Casimir bounds for Fe₈ as a triply bridged double cubane

All 8 sites are Fe³⁺ (s = 5/2). H = Σ J Sᵢ·Sⱼ over 15 bonds (model values, cm⁻¹):
J = 60 on 2–7, 3–6, 4–5
J = 10 on 1–2, 1–3, 1–4, 2–3, 2–4, 3–4, 5–6, 5–7, 5–8, 6–7, 6–8, 7–8
Bound E₀, the lowest of its 1,679,616 energies, by splitting H into solvable pieces.

Bounds, including those in the coupled state's steps, are rounded outwards (lower ones down, upper ones up). Gaps, the slack and its shares come from the printed numbers.

If H is a sum of pieces, E₀ is at least the sum of their lowest eigenvalues. S(A) sums the spins on the sites A, so S(A)² = Σ s(s+1) + 2Σ Sᵢ·Sⱼ. Two such spins of sizes a and b, coupled to c (written a ⊗ b → c), have S(A)·S(B) = [c(c+1) − a(a+1) − b(b+1)]/2. Images are under the 12 symmetries generated by (3 4)(5 6), (2 3)(6 7) and (1 8)(2 5)(3 6)(4 7).

Minimizing each bond, E₀ ≥ −12×10×(5/2)×(5/2 + 1) − 3×60×(5/2)×(5/2 + 1) = −2625. That would need S₂·S(1,3,4,7) = −4×8.75 = −35, below its minimum −27.5.

A star is a site with some of its neighbours. A linear program shares the couplings among stars:
  5 S₂·S(1,3,7) ≥ −5×(5/2)×(15/2 + 1) = −106.25 [12 images]
  40 S₂·S₇ ≥ −40×(5/2)×(5/2 + 1) = −350; likewise S₃·S₆ and S₄·S₅
Pairs in several pieces get their full J: 2×5 = 10 on 1–2, 2–3; 40 + 4×5 = 60 on 2–7 (and pairs equivalent by symmetry). So E₀ ≥ −12×106.25 − 3×350 = −2325. No weights do better: ⟨Sᵢ·Sⱼ⟩ = −6.25 on 1–2, 1–3, 1–4, 2–3, 2–4, 3–4, 5–6, 5–7, 5–8, 6–7, 6–8, 7–8; −8.75 on 2–7, 3–6, 4–5 obeys all such inequalities at this energy. But it makes S(1,2,3,4)² = 35 + 2×(−6×6.25) = −40, below its minimum 0.

Adding triangles and tetrahedra:
  5 S(1,2,3,4)² ≥ 0; likewise S(5,6,7,8)²
  60 S₂·S₇ ≥ −60×(5/2)×(5/2 + 1) = −525; likewise S₃·S₆ and S₄·S₅
Subtract the squares' s(s+1) terms, 40×8.75 = 350. So E₀ ≥ −3×525 − 350 = −1925. Bicliques such as S(1,2)·S(3,4) gain nothing.

S(A)², S(B)² and S(A)·S(B) commute, so mixed pieces are solvable too, bonded or not:
  2.8 S₂·S(1,3,4,7) + 0.6 S(1,3,4,7)² is least at 5/2 ⊗ 5 → 5/2: 2.8×(−15) + 0.6×30 = −24 [6 images]
  −3.2 S₁·S(5,6,7) + 1.2 S(5,6,7)² is least at 5/2 ⊗ 5/2 → 5: −3.2×6.25 + 1.2×8.75 = −9.5 [2 images]
  3.2 S(1,8)·S(2,7) + 27.2 S(2,7)² is least at 5 ⊗ 0 → 5: 3.2×0 + 27.2×0 = 0 [3 images]
  −1.2 S₂·S(5,6,8) + 0.4 S(5,6,8)² is least at 5/2 ⊗ 7/2 → 6: −1.2×8.75 + 0.4×15.75 = −4.2 [6 images]
Pairs in several pieces get their full J: 3.2 + 2.8 + 2×1.2 + 2×0.8 = 10 on 1–2; 3.2 + 1.2 − 1.2 − 3.2 = 0 on 1–5; 2×2.8 + 2.4 + 1.2 + 0.8 = 10 on 2–3; 2×1.2 − 2×1.2 = 0 on 2–5; 54.4 + 2×2.8 = 60 on 2–7 (and pairs equivalent by symmetry). Subtract the squares' s(s+1) terms, 192×8.75 = 1680. So E₀ ≥ −6×24 − 2×9.5 − 6×4.2 − 1680 = −1868.2.

Any state's mean energy bounds E₀ from above. A collinear state with 2, 3, 5, 8 down frustrates 1–4, 2–3, 5–8, 6–7 and gives −3×375 − 8×62.5 + 4×62.5 = −1375. In a coupled state Sᵢ acts as gᵢS(A) (projection theorem), with g = 1 at first. Joining A to B adds the energy K times the product S(A)·S(B), where K = Σ J gᵢgⱼ over the bonds between them:
  Align S(1,5) to 5: g = 1/2.
  S(1,5) with S₄, 5 ⊗ 5/2 → 5/2: product (8.75 − 30 − 8.75)/2 = −15, K = 10×(1/2) + 60×(1/2) = 35, energy −525; g scales by (30 − 15)/8.75 = 12/7 and −5/7.
  S(1,4,5) with S₈, 5/2 ⊗ 5/2 → 1: product (2 − 8.75 − 8.75)/2 = −7.75, K = 10×(6/7) = 60/7, energy −465/7; g scales by 1/2 and 1/2.
  S(1,4,5,8) with S₂, 1 ⊗ 5/2 → 7/2: product (15.75 − 2 − 8.75)/2 = 2.5, K = 10×(3/7) + 10×(−5/14) = 5/7, energy 25/14; g scales by (2 + 2.5)/15.75 = 2/7 and 5/7.
  S(1,2,4,5,8) with S₇, 7/2 ⊗ 5/2 → 1: product (2 − 15.75 − 8.75)/2 = −11.25, K = 60×(5/7) + 10×(6/49) + 10×(1/7) = 2230/49, energy −50175/98; g scales by (15.75 − 11.25)/2 = 9/4 and −5/4.
  S(1,2,4,5,7,8) with S₆, 1 ⊗ 5/2 → 7/2: product (15.75 − 2 − 8.75)/2 = 2.5, K = 10×(27/98) + 10×(−5/4) + 10×(9/28) = −320/49, energy −800/49; g scales by (2 + 2.5)/15.75 = 2/7 and 5/7.
  S(1,2,4…8) with S₃, 7/2 ⊗ 5/2 → 1: product (2 − 15.75 − 8.75)/2 = −11.25, K = 10×(27/343) + 10×(45/98) + 10×(−45/686) + 60×(5/7) = 16320/343, energy < −535.27.
So E₀ ≤ −525 − 465/7 + 25/14 − 50175/98 − 800/49 − 535.27 < −1653.2, with S = 1.

method | certified E₀ | relative gap to −1768.6
15 bonds | ≥ −2625.0 | 48%
+ 74 stars | ≥ −2325.0 | 31%
+ 10 triangles and tetrahedra | ≥ −1925.0 | 8.8%
+ 9 bicliques | ≥ −1925.0 | 8.8%
17 pieces as above | ≥ −1868.2 | 5.6%
best mixed pieces found (<0.1 s) | ≥ −1866.7 | 5.5%
SDP, ⟨O†O⟩ ≥ 0 for O linear in the spins (6 moments, <0.1 s) | ≥ −1925.1 | 8.8%
SDP, O quadratic (59 moments, 0.1 s) | ≥ −1782.0 | 0.76%
collinear | ≤ −1375.0 | 22%
coupled | ≤ −1653.2 | 6.5%
matrix-product state (80 multiplets kept, S = 0, 1 s) | ≤ −1768.6 | 0

Uncertified ⟨Sᵢ·Sⱼ⟩, averaged over images, in the matrix-product state (coupled state in brackets): −2.62 (−2.46) on 1–2, −1.58 (−1.52) on 2–3, −8.42 (−7.86) on 2–7. The last split's slack, −1768.6 + 1868.2 = 99.6, divides among its pieces by how far their means in that state (from unrounded correlations) exceed their minima:
piece | mean | minimum | share with images
3.2 S(1,8)·S(2,7) + 27.2 S(2,7)² | 16.6 | 0 | 50%
2.8 S₂·S(1,3,4,7) + 0.6 S(1,3,4,7)² | −20.4 | −24 | 22%
−1.2 S₂·S(5,6,8) + 0.4 S(5,6,8)² | −1.5 | −4.2 | 16%
−3.2 S₁·S(5,6,7) + 1.2 S(5,6,7)² | −3.4 | −9.5 | 12%